One electron on the bare nuclei of C₅H₄O₂S (SMILES O=COc1cccs1)

The 12 nuclei of C₅H₄O₂S are fixed by this idealized Z-matrix, in bohr and degrees:
O1
C2 O1 2.3
O3 C2 2.55 O1 129
C4 O3 2.5 C2 122 O1 0
C5 C4 2.6 O3 133 C2 0
C6 C5 2.7 C4 113 O3 180
C7 C6 2.6 C5 112 C4 0
S8 C7 3.2 C6 112 C5 0
H9 C2 2.1 O1 122 O3 180
H10 C5 2.05 C4 124 O3 0
H11 C6 2.05 C5 125 C4 180
H12 C7 2.05 C6 128 C5 180
One nonrelativistic electron in ℝ³ has H = −½Δ − Σ Zᵢ/rᵢ in atomic units. We enclose the deepest levels of this ion, C₅H₄O₂S⁶⁵⁺.

Bounds are rounded outwards (lower ones down, upper ones up). Percentages come from the printed numbers.

Near a nucleus Z, the other 11 attract by Φ + U₁ + U₂ + …, where the multipole Uₗ has the angular mean square (Mₗrˡ)²/(2l+1), so M₁ is the field. Its 1s level should be near e = −Z²/2 − Φ. Distances are shown rounded, but all sums use them unrounded.
S8: Φ = 8/8.58 + 6/7.37 + 8/4.94 + 6/3.27 + 6/4.83 + 6/4.82 + 6/3.2 + 1/8.70 + 1/6.82 + 1/6.79 + 1/4.58 ≈ 10.188, so e ≈ −138.188. The fields, 0.59 from C7, 0.56 from C4, 0.33 from O3, 0.26 from C6 and 7 more, combine to M₁ = 1.61; M₂ = 0.289 and M₃ = 0.092.

Cutting space into disjoint balls and their exterior, with Neumann conditions, lowers every level. For a nucleus alone in a ball of radius d, the slopes of hydrogen's regular s and p solutions at Zd give floors, in units of Z²: S (d = 0.9) has its first two levels above −0.501×256 and −0.127×256; O (d = 0.6) has no level under −0.509×64; C (d = 0.7) has no level under −0.522×36; H (d = 0.6) has no level under −2.557. In O3's ball the others attract by at most Σ Z/(distance − 0.6) ≈ 8/3.78 + 6/1.95 + 6/1.9 + 6/4.08 + 6/6.28 + 6/6.49 + 16/4.34 + 1/3.19 + 1/4.85 + 1/8.16 + 1/8.41, which rounds up to 16.2. The exterior's potential is harmonic, so it is lowest on some ball's surface. For each ball, here are that attraction, the floors under its first two levels, and the floor under the potential on its surface.
ball | others | first | second | surface
O1 | 12.4 | −45.0 | – | −25.8
C2 | 17.2 | −36.0 | – | −25.8
O3 | 16.2 | −48.8 | – | −29.6
C4 | 21.1 | −39.9 | – | −29.7
C5 | 18.0 | −36.8 | – | −26.6
C6 | 16.3 | −35.1 | – | −24.9
C7 | 16.9 | −35.7 | – | −25.5
S8 | 12.9 | −141.2 | −45.5 | −30.7
H10 (the worst H) | 16.7 | −19.3 | – | −18.4
So at most one level lies under ρ = −48.8, set by O3's first level, and the ground energy is at least −141.2, against −2178 for the united atom. The balls tried give no ρ a full hartree above the 1s levels of C and O, so those aren't enclosed.

With that count, Temple's lower bound lies about σ²/(−48.8 − e) under the energy of a trial function with variance σ². A plain 1s has σ² ≈ M₁²/Z² + 9M₂²/2Z⁴ + 45M₃²/Z⁶. The factor 1 + Σ Uₗ(1/(lZ²) + r/((l+1)Z)), over l ≤ L, cancels those multipoles and gains about 9M₁²/4Z⁴ + 15M₂²/2Z⁶ + 525M₃²/8Z⁸.
S8: σ² ≈ 1.61²/256 + 0.289²/14564 + 0.092²/372827 ≈ 0.010, and with every remainder bounded it is at most 0.011, costing 0.011/89.4 = 0.00012. Polarizing gains 8.9×10⁻⁵ + 3.7×10⁻⁸ + 1.3×10⁻¹⁰, and leaves σ² ≤ 6.3×10⁻⁶, 8.2×10⁻⁸, 5.8×10⁻⁸ for L = 1, 2, 3.

Temple's and Ritz's bounds take 0.1 s of interval arithmetic. The table has the level's enclosure without polarization, its widths before rounding as L grows, and the best enclosure.
level | near | L=0 | widths at L=1, 2, 3 | best | width/Φ
1 | S8 | [−138.18844, −138.18832] | 7×10⁻⁸, 8×10⁻¹⁰, 6×10⁻¹⁰ | [−138.188414481, −138.188414480] | 1×10⁻⁸%

To more digits S8's e is in [−138.1883250, −138.1883249], so level 1 lies between 8.94×10⁻⁵ and 8.96×10⁻⁵ below it. The balls' −141.2 was 2.2% too low.